Relaxation rate of a birth–death process with stimulated and spontaneous emission

A count n = 0, 1, 2, … rises by one at rate b(n) = 3(n + 1) (stimulated and spontaneous emission) and falls by one at rate d(n) = 6n + 8n²/(n² + 9) (decay + sigmoidal predation). Bound the generator's gap Δ, with no cut-off on n.

Bounds are rounded outwards (lower ones down, upper ones up), and the constant B in Hardy's inequality is rounded up. Percentages come from the printed bounds.

For any observable f, the differences f(n+1) − f(n) decay under a tridiagonal matrix whose row n is −d(n), a(n) = b(n) + d(n+1), −b(n+1). Constants drop out, so its lowest level is Δ. A positive trial vector with successive ratios v(n) gives Chen's Barta-type bound Δ ≥ inf κ(n), κ = a(n) − d(n)/v(n−1) − b(n+1)v(n).
With v = 1, κ = (3n⁴ + 6n³ + 57n² + 198n + 342)/[(n² + 9)(n² + 2n + 10)], and runs 3.8, 303/65, 59/13, 4.12, 3.76, 299/85, …. Its infimum is the limit n → ∞, so Δ ≥ 3.
With v = 51/50, κ = (147n⁵ + 8038n⁴ + 18281n³ + 146182n² + 512622n + 844560)/[2550(n² + 9)(n² + 2n + 10)], and runs 3.68, 4.615, 4.582, 4.251, 298/75, 3.801, 3.710, 3.671, 3.665, 3.679, 3.707, …. Its least value is at n = 8, so Δ ≥ 3.66.

From π(n+1)/π(n) = b(n)/d(n+1), the equilibrium π runs 0.571, 0.252, 0.104, 0.043, 0.018, 0.0074, 0.0031, …, with median 0. Hardy's inequality gives Δ ≥ 1/(4B), where B is the largest product of a tail's probability and the resistance Σ1/(πb) between it and the median. From the unrounded π, the largest is 0.429 × 0.584 for n ≥ 1. So Δ ≥ 1/(4 × 0.251) ≥ 0.996.

To force κ ≥ x, take p(n) = b(n+1)v(n) from the pivots p(n) = a(n) − x − b(n)d(n)/p(n−1). Long values of b, d and a are shown to five digits, but used unrounded:
n | b | d | a | p at x = 4.1, rounded down | at 4.2, up
0 | 3 | 0 | 9.8 | 5.7 | 5.6
1 | 6 | 6.8 | 266/13 | 9.203 | 8.976
2 | 9 | 188/13 | 31 | 12.75 | 12.3
3 | 12 | 22 | 41.12 | 16.31 | 15.46
4 | 15 | 29.12 | 865/17 | 20 | 18.43
5 | 18 | 610/17 | 60.4 | 24 | 21.16
6 | 21 | 42.4 | 2023/29 | 28.55 | 23.48
7 | 24 | 1414/29 | 5768/73 | 33.92 | 24.98
8 | 27 | 4016/73 | 88.2 | – | 24.54
9 | 30 | 61.2 | 97.339 | – | 18.33
10 | 33 | 7340/109 | 6919/65 | – | −18.98
As p(7) ≥ (5/4)b(8), continue with v = 5/4. Then κ(8 + j) − 4.1 ≥ (9j⁵ + 358j⁴ + 5827j³ + 47950j² + 200034j + 340200)/[20(j² + 16j + 73)(j² + 18j + 90)] ≥ 0, so Δ ≥ 4.1. The pivot −18.98 shows that a finite block has a level at or below 4.2, so Δ ≤ 4.2.

The same two tests, with x optimized:
pivots kept | tail v | Δ ≥ | Δ ≤ | width over the best upper bound | seconds
3 | 21/20 | 4.135 | 5.61 | 35% | 0.1
6 | 21/20 | 4.1725 | 4.47 | 7.1% | 0.1
9 | 21/20 | 4.1737 | 4.237 | 1.5% | 0.1
13 | 21/20 | 4.17534 | 4.1823 | 0.17% | 0.1
16 | 21/20 | 4.17561 | 4.1769 | 0.031% | 0.1
19 | 21/20 | 4.17567 | 4.17587 | 0.0048% | 0.1
22 | 51/50 | 4.17568 | 4.17572 | <0.001% | 0.1

So 4.17568 ≤ Δ ≤ 4.17572, a width of under 0.001% of the upper bound. Hardy reaches 24% of that bound, and v = 51/50 reaches 88%. The test function n has ⟨b⟩/Var n ≈ 5.20/1.24, about 1.00 times that bound (uncertified).